Lattice gas on the hcp lattice, with a hard core, V₄, V₄′, V₅ and V₆

The infinite hcp lattice consists of the integer points (x, y, z) with x − y ≡ 0 mod 3 for even z and x − y ≡ 1 mod 3 for odd z, with metric R² = x² + xy + y² + 2z². Each site has an occupation n = 0 or 1, and H = Σ V nᵢnⱼ, counting each pair once, with couplings labelled by symmetry class. No two particles may form a pair of class 1, 1′, 2 or 3.

class | R² | example | pairs per site
1 | 3 | (0,0,0) to (1,1,0), Δz = 0 | 3
1′ | 3 | (0,0,0) to (1,0,1), Δz = ±1 | 3
2 | 6 | (0,0,0) to (0,2,1) | 3
3 | 8 | (0,0,0) to (0,0,2) | 1
4 | 9 | (0,0,0) to (2,1,1), Δz = ±1 | 6
4′ | 9 | (0,0,0) to (3,0,0), Δz = 0 | 3
5 | 11 | (0,0,0) to (1,1,2) | 6
6 | 12 | (0,0,0) to (2,2,0) | 3

Bound the least energy per site E₀ at each density θ from 0 to close packing, for (V₄, V₄′, V₅, V₆) = (20, −18, 18, −11), (4, 2, 3, −2), (12, −2, 4, −3) and (5, 3, 5, 5).

With spatial averages θ = ⟨n⟩ and P = ⟨nᵢnⱼ⟩, the energy per site is E = 6V₄P₄ + 3V₄′P₄′ + 6V₅P₅ + 3V₆P₆. An inequality that holds in every state of a small cluster can be averaged over all the cluster's symmetry images. That makes it a linear constraint on these moments in any configuration, periodic or not. Below, a, b, c, … are the values on a cluster's sites, in order, and brackets give the classes of their pairs. Coexisting domains of two structures attain the chord between their points (θ, E). Kanamori's method proves a chord to be E₀ by writing E minus the chord as a sum of nonnegative terms.

For (20, −18, 18, −11), E = 120P₄ − 54P₄′ + 108P₅ − 33P₆. A search of periodic cells suggests these structures, with moments (θ, P₄, P₄′, P₅, P₆):
I: the empty lattice; (0, 0, 0, 0, 0); E = 0
II: particles only at (0,0,0), (1,0,3), with periods (3,0,0), (0,3,0), (0,0,6) (18-site cell, space group Cmcm); (1/9, 0, 1/9, 0, 0); E = −6
III: particles only where 2x − z ≡ 0 mod 6 (6-site cell, space group R32); (1/6, 0, 1/6, 1/12, 0); E = 0

On the right triangle a (0,0,0), b (2,2,0), c (0,3,0) [bc excluded; ac in class 4′; ab in 6], the integer N = b+c−a has ⟨N⟩ = θ and ⟨N²⟩ = 3θ − 2P₄′ − 2P₆, so N(N−1) ≥ 0 gives L₁ = θ − P₄′ − P₆ ≥ 0.
Chord I–II is exact, as E + 54θ = 54L₁ + 120P₄ + 108P₅ + 21P₆ ≥ 0.
On the 9-site cluster a (0,0,0), b (1,1,0), c (−1,2,0), d (1,0,1), e (−1,1,1), f (0,2,1), g (0,0,2), k (1,1,2), l (−1,2,2), add these lines, whose means follow the arrows:
  −(a + b + c + d + e + f + g + k + l) → −9θ
  ak + al + bg + bl + cg + ck → 6P₅
Over 16 allowed states the least sum is −1, so L₂ = 1 − 9θ + 6P₅ ≥ 0.
Chord II–III is exact, as E − (108θ − 18) = 54L₁ + 18L₂ + 120P₄ + 21P₆ ≥ 0.
On (0,0,0), (−1,2,0), (1,1,2) [ab excluded; ac, bc in 5], (a+b−c)(a+b−c−1) ≥ 0 gives L₃ = θ − 2P₅ ≥ 0.
Also 1/6 − θ = (1/6)L₂ + (1/2)L₃, so III is close-packed.

So at chemical potential μ the ground state has θ = 1/9 for −54 < μ < 108. A linear program at fixed θ also bounds E₀, starting from the range that the one-site moment leaves each term alone (Fréchet's inequalities). The table gives its bound at the θ of II and III as larger clusters are admitted, and the worst gap there, relative to |E| = 6 of II.

θ | 1/9 | 1/6 | gap
each term alone (Fréchet) | −29/3 | −29/2 | 242%
plus L on ≤ 3 sites | −6 | −9 | 150%
plus L on ≤ 9 sites | −6 | 0 | 0

For (4, 2, 3, −2), E = 24P₄ + 6P₄′ + 18P₅ − 6P₆. The candidates are:
I: θ = 0, E = 0
IV: particles only at (0,0,0), (1,0,3), with periods (2,2,0), (−2,4,0), (0,0,6) (24-site cell, space group Cmcm); (1/12, 0, 0, 0, 1/12); E = −1/2
V: particles only at (0,0,0), with periods (1,1,2), (1,1,−2), (−2,4,0) (8-site cell, space group Fmm2); (1/8, 0, 0, 1/24, 1/8); E = 0
III: θ = 1/6, E = 5/2

Chord I–IV is exact, as E + 6θ = 6L₁ + 24P₄ + 12P₄′ + 18P₅ ≥ 0.
On a (1,0,−1), b (−1,1,−1), c (2,1,−1), d (0,2,−1), e (2,−1,0), f (0,0,0), g (3,0,0), k (1,1,0), l (−1,2,0), m (2,2,0), o (0,3,0), p (3,−1,1), r (1,0,1), s (−1,1,1), t (2,1,1), u (0,2,1), v (1,3,1), add:
  p + v − (e + g + m + o) − 2(a + b + c + d + f + k + l + r + t + u) → −22θ
  2(cf + cl + ft + lt) + am + ao + be + bo + de + dg + eu + gu + mr + or − (gv + mp) → 16P₄
  2bc + el + fg + fo + lm − (pu + rv) → 4P₄′
  2(ap + at + au + br + bu + cr + cu + dr + dt + dv) + as + cp + cv + ds → 24P₅
  fm + gl − (ps + sv) − 2pv → −2P₆
  bg + bm − (ev + op) → 0, in a further class 7, with R² = 15
  2bt − (av + dp) → 0, in a further class 8, with R² = 17
Over 157 allowed states the least sum is −2, so L₄ = 1 − 11θ + 8P₄ + 2P₄′ + 12P₅ − P₆ ≥ 0.
Chord IV–V is exact, as E − (12θ − 3/2) = (9/2)L₁ + (3/2)L₄ + 12P₄ + (15/2)P₄′ ≥ 0.
On the tetrahedron a (2,−1,0), b (0,0,0), c (0,3,0), d (1,0,1) [ab, ad, bd excluded; cd in 4; bc in 4′; ac in 6], N = a+b−c+d has ⟨N⟩ = 2θ and ⟨N²⟩ = 4θ − 2P₄ − 2P₄′ − 2P₆, so N(N−1) ≥ 0 gives L₅ = θ − P₄ − P₄′ − P₆ ≥ 0.
On a (2,−1,0), b (0,0,0), c (1,1,0), d (−1,2,0), e (0,0,2), f (1,1,2) [ab, ac, bc, bd, be, cd, cf, ef excluded; ad in 4′; ae, af, bf, ce, de, df in 5], N = a+b+c+d−e−f has ⟨N⟩ = 2θ and ⟨N²⟩ = 6θ + 2P₄′ − 12P₅, so N(N−1) ≥ 0 gives L₆ = 2θ + P₄′ − 6P₅ ≥ 0.
On a (1,0,−1), b (−1,1,−1), c (0,2,−1), d (2,−1,0), e (0,0,0), f (−2,1,0), g (1,1,0), k (−1,2,0), l (0,3,0), m (1,0,1), o (−1,1,1), p (0,2,1), add:
  −(d + f + l) − 3(a + b + c + e + g + k + m + o + p) → −30θ
  af + al + bd + bl + cd + cf + do + dp + fm + fp + lm + lo → 12P₄
  dk + el + fg → 3P₄′
  3(ao + ap + bm + bp + cm + co) → 18P₅
Over 50 allowed states the least sum is −3, so L₇ = 1 − 10θ + 4P₄ + P₄′ + 6P₅ ≥ 0.
Chord V–III is exact, as E − (60θ − 15/2) = 6L₅ + (9/2)L₆ + (15/2)L₇ ≥ 0.
So θ = 1/12 for −6 < μ < 12 and θ = 1/8 for 12 < μ < 60. At θ = 1/6 the linear program's bound, with Fréchet's inequalities always kept, drops from 5/2 to 7/4 without L₆. No other single L matters there.

For (12, −2, 4, −3), E = 72P₄ − 6P₄′ + 24P₅ − 9P₆. The candidates are:
I: θ = 0, E = 0
IV: θ = 1/12, E = −3/4
II: θ = 1/9, E = −2/3
III: θ = 1/6, E = 1

Chord I–IV is exact, as E + 9θ = 9L₁ + 72P₄ + 3P₄′ + 24P₅ ≥ 0.
Chord IV–II is exact, as E − (3θ − 1) = 8L₁ + L₄ + 64P₄ + 12P₅ ≥ 0.
Chord II–III is exact, as E − (30θ − 4) = 9L₁ + L₂ + 3L₇ + 60P₄ ≥ 0.
So θ = 1/12 for −9 < μ < 3 and θ = 1/9 for 3 < μ < 30.

For (5, 3, 5, 5), E = 30P₄ + 9P₄′ + 30P₅ + 15P₆. The candidates are:
I: θ = 0, E = 0
VI: particles only at (0,0,0), (2,1,5), with periods (3,0,−2), (0,3,2), (6,−6,2) (30-site cell, space group C2/m); (1/15, 0, 0, 0, 0); E = 0
VII: particles only where x + y − 4z ≡ 0 mod 11 (22-site cell, space group C2/c); (1/11, 0, 1/33, 0, 0); E = 3/11
VIII: particles only where x + y − 3z ≡ 0 mod 9 (18-site cell, space group C2/c); (1/9, 1/54, 1/27, 0, 0); E = 8/9
IX: particles only where 2x − z ≡ 0 mod 7 (14-site cell, space group C2/c); (1/7, 1/42, 1/21, 1/21, 0); E = 18/7
III: θ = 1/6, E = 4

Chord I–VI is exact, as E = 30P₄ + 9P₄′ + 30P₅ + 15P₆ ≥ 0.
On a (1,0,−1), b (2,1,−1), c (0,2,−1), d (2,−1,0), e (0,0,0), f (3,0,0), g (1,1,0), k (−1,2,0), l (2,2,0), m (0,3,0), o (3,−1,1), p (1,0,1), r (−1,1,1), s (2,1,1), t (0,2,1), u (1,3,1), v (2,−1,2), w (0,0,2), β (3,0,2), γ (1,1,2), ζ (−1,2,2), η (2,2,2), κ (0,3,2), add:
  v + w + β + ζ + η + κ − 2(o + r + u + γ) − 3(a + b + c + d + e + f + g + k + l + m + p + s + t) → −41θ
  4(al + am + be + bk + cd + cf + dr + eo + fu + ku + lo + mr) + 3(dt + es + ft + ks + lp + mp) → 66P₄
  4(dk + dl + ef + em + fm + kl) + 2(ot + pu + rs) → 30P₄′
  3(ao + ar + as + at + bo + bp + bt + bu + cp + cr + cs + cu) + 2(dγ + eγ + fγ + kγ + lγ + mγ) + dw + ev + fη + kκ + lβ + mζ − (dβ + eζ + fv + gv + gw + gβ + gζ + gη + gκ + kw + lκ + mη) → 42P₅
  4(dm + el + fk) + 2(or + ou + ru) → 18P₆
  2(du + eu + fr + ko + lr + mo) − 2(oζ + oκ + rβ + rη + uv + uw) → 0, in class 7
  4(au + br + co) − (dζ + dη + eβ + eκ + fw + fκ + kv + kη + lv + lζ + mw + mβ) → 0, in class 8
  2(aγ + bγ + cγ) − (av + aw + bβ + bη + cζ + cκ) → 0, in a further class 10, with R² = 19
Over 749 allowed states the least sum is −3, so L₈ = 3 − 41θ + 66P₄ + 30P₄′ + 42P₅ + 18P₆ ≥ 0.
Chord VI–VII is not proved: E − ((45/4)θ − 135/164) = (45/164)L₈ + (975/82)P₄ + (63/82)P₄′ + (1515/82)P₅ + (825/82)P₆ ≥ 0 falls 3/41 short, at moments (3/41, 0, 0, 0, 0) for which no structure was found.
On the sites of L₇, add:
  −(a + b + c + d + e + f + g + k + l + m + o + p) → −12θ
  af + al + bd + bl + cd + cf + do + dp + fm + fp + lm + lo → 12P₄
  dk + el + fg → 3P₄′
  ao + ap + bm + bp + cm + co → 6P₅
  df + dl + fl → 3P₆
Over 50 allowed states the least sum is −1, so L₉ = 1 − 12θ + 12P₄ + 3P₄′ + 6P₅ + 3P₆ ≥ 0.
On a (1,0,−1), b (2,1,−1), c (0,2,−1), d (2,−1,0), e (0,0,0), f (3,0,0), g (1,1,0), k (−1,2,0), l (2,2,0), m (0,3,0), o (1,0,1), p (2,1,1), r (0,2,1), add:
  −(a + b + c + d + e + f + g + k + l + m + o + p + r) → −13θ
  al + am + be + bk + cd + cf + dr + ep + fr + kp + lo + mo → 12P₄
  dk + dl + ef + em + fm + kl → 6P₄′
  ap + ar + bo + br + co + cp → 6P₅
  dm + el + fk → 3P₆
Over 43 allowed states the least sum is −1, so L₁₀ = 1 − 13θ + 12P₄ + 6P₄′ + 6P₅ + 3P₆ ≥ 0.
Chord VII–VIII is exact, as E − ((61/2)θ − 5/2) = 2L₉ + (1/2)L₁₀ + 15P₅ + (15/2)P₆ ≥ 0.
Chord VIII–IX is exact, as E − (53θ − 5) = (5/2)L₂ + 2L₉ + (1/2)L₁₀ + (15/2)P₆ ≥ 0.
On a (2,1,−1), b (0,0,0), c (−1,2,0), d (1,0,1), e (0,2,1) [bc, bd, be, cd, ce, de excluded; ab, ac in 4; ad, ae in 5], N = b+c+d+e−a has ⟨N⟩ = 3θ and ⟨N²⟩ = 5θ − 4P₄ − 4P₅, so N(N−1) ≥ 0 gives L₁₁ = θ − 2P₄ − 2P₅ ≥ 0.
Chord IX–III is exact, as E − (60θ − 6) = 3L₂ + 3L₉ + 3L₁₁ + 6P₆ ≥ 0.
So θ = 1/9 for 61/2 < μ < 53 and θ = 1/7 for 53 < μ < 60. This leaves out the structures next to an unproved chord.

The searches whose results were kept took 4 s.